Closed-form bounds for a C₂₂H₁₆ hydrocarbon with four hexagons in the Hubbard model

The molecule is C₂₂H₁₆, with the SMILES C=C1C=C2C=CC3=CC=CC=C3C2=CC1=CC1=CC=CC=C1. Its 22 carbons, numbered in that order, have one π orbital each, and the 25 bonds are 1–2–…–22, 2–15, 4–13, 7–12 and 17–22. The Hamiltonian is H = −t Σ hᵢⱼ + U Σ nᵢ↑nᵢ↓, where hᵢⱼ = Σσ (c†ᵢσ cⱼσ + h.c.) hops along a bond. Here t = 1 and U = 12, so energies are in units of t.

We bracket E₀, the lowest energy of this finite lattice model with 22 π electrons, from the bond graph and its spectrum. Working figures are rounded, while bounds come from interval arithmetic.

Bounds are rounded outwards (lower ones down, upper ones up), and working figures to the nearest. Gaps and percentages come from the printed bounds.

The graph is bipartite, with the 11 atoms 1, 3, 5, 7, 9, 11, 13, 15, 17, 19 and 21 on one sublattice and 11 on the other, so by Lieb's theorem the ground state has spin 0. Its adjacency matrix A has no zero eigenvalues, and the eigenvalues are ±x, where y = x² solves y¹¹ − 25y¹⁰ + 265y⁹ − … − 16 = 0. So x = 2.47524, 2.19480, 2.01126, 1.64530, 1.41421, 1.33697, 1.11151, 1, 0.89541, 0.66926 and 0.17667. Dropping the repulsion gives E₀ ≥ −2Σx ≥ −29.862.

At half filling the repulsion equals 6Σ(nᵢ − 1)². Give each atom all of its repulsion and half of each hop. Its d neighbours act as one orbital with hopping √d/2, so that star's lowest energy is 3 − √(9 + d). With one of degree 1, 14 of degree 2 and seven of degree 3, E₀ ≥ −0.1623 − 14×0.3167 − 7×0.4642 = −7.8455.

Langer and Mattis's bound splits H − 66 by spin, into two copies of Tσ + 3Σsᵢ(nᵢσ − ½), where Tσ is one spin's hopping and sᵢ = 2nᵢ,−σ − 1 = ±1 is conserved. With s the diagonal matrix of those signs, each is at least −½tr√(A² + 9 − 3(As + sA)). Changing sign on one sublattice reverses only the last term, so by concavity it can be dropped:
E₀ ≥ 66 − tr√(A² + 9) ≈ 66 − 2(3.8893 + 3.7171 + 3.6118 + 3.4216 + 3.3166 + 3.2844 + 3.1993 + 3.1623 + 3.1308 + 3.0737 + 3.0052) = −7.6242, and the certified bound is E₀ ≥ −7.625.

Counting closed walks avoids the eigenvalues. From tr A² = 50, Jensen's inequality gives E₀ ≥ 66 − 22√(25/11 + 9) ≥ −7.865. The graph has 25 bonds, 35 two-bond paths, 48 three-bond paths, seven three-armed stars and four 6-cycles, so tr A⁴ = 2×25 + 4×35 = 190 and tr A⁶ = 2×25 + 12×35 + 6×48 + 12×7 + 12×4 = 890. The Gauss rule with these moments of y = x² has nodes at the roots of y² − 6y + 5, 1.000 and 5.000, with weights 15.000 and 7.000. It can only overestimate √(y + 9), whose fourth derivative is negative, so E₀ ≥ −7.626, which recovers 99.6% of the 0.240 that Jensen lost.

For upper bounds, let the two spins fill the negative levels of −A with opposite staggered potentials ±Δ. At Δ = 5.8, with ω = √(x² + Δ²), each eigenvalue ±x contributes −x²/ω to the hopping energy and Δ/ω to the total staggered moment.

x | eigenvalues | ω | x²/ω | Δ/ω
2.47524 | 2 | 6.30609 | 0.97157 | 0.91975
2.19480 | 2 | 6.20138 | 0.77679 | 0.93528
2.01126 | 2 | 6.13882 | 0.65895 | 0.94481
1.64530 | 2 | 6.02885 | 0.44901 | 0.96204
1.41421 | 2 | 5.96992 | 0.33501 | 0.97154
1.33697 | 2 | 5.95210 | 0.30031 | 0.97445
1.11151 | 2 | 5.90554 | 0.20920 | 0.98213
1.00000 | 2 | 5.88558 | 0.16991 | 0.98546
0.89541 | 2 | 5.86871 | 0.13662 | 0.98829
0.66926 | 2 | 5.83849 | 0.07672 | 0.99341
0.17667 | 2 | 5.80269 | 0.00538 | 0.99954

The hopping energy is −8.17894, and the moment per atom is m = 0.968791. Each atom's double occupancy is (1 − mᵢ²)/4, and uneven moments only lower the total, so this spin-density wave's repulsion is at most 66(1 − m²) ≈ 4.05530, and E₀ ≤ −4.123. A self-consistent unrestricted determinant reaches −4.126, with |n↑ − n↓| = 0.99 (1), 0.97 (3, 5, 6, 8, 9, 10, 11, 14, 16, 18, 19, 20, 21, 22) and 0.96 (2, 4, 7, 12, 13, 15, 17) on the atoms in brackets.

A product of singlets puts the six-electron ground state on the hexagons {2, 3, 4, 13, 14, 15}, {7, 8, 9, 10, 11, 12} and {17, 18, 19, 20, 21, 22} (at most −1.3998 each) and the two-electron one on 5–6 (6 − √40 = −0.3246), and leaves one electron on each of atoms 1 and 16. The other six bonds average to zero, so E₀ ≤ −4.523.

With the product of singlets, −7.625 ≤ E₀ ≤ −4.523, a gap of 69% of that state's binding energy from separate atoms. Redoing the closed-form constructions at other U, with Δ retuned (to 0, the free determinant, for U ≤ 1), gives:

U | E₀ ≥ | ≤ spin-density wave | ≤ product of singlets | gap to the best of these
0.5 | −27.315 | −27.111 | −23.591 | 0.75%
1 | −25.109 | −24.361 | −21.364 | 3.1%
2 | −21.448 | −18.916 | −17.464 | 13%
4 | −16.251 | −11.482 | −11.834 | 37%
8 | −10.531 | −6.107 | −6.616 | 59%
16 | −5.925 | −3.106 | −3.427 | 73%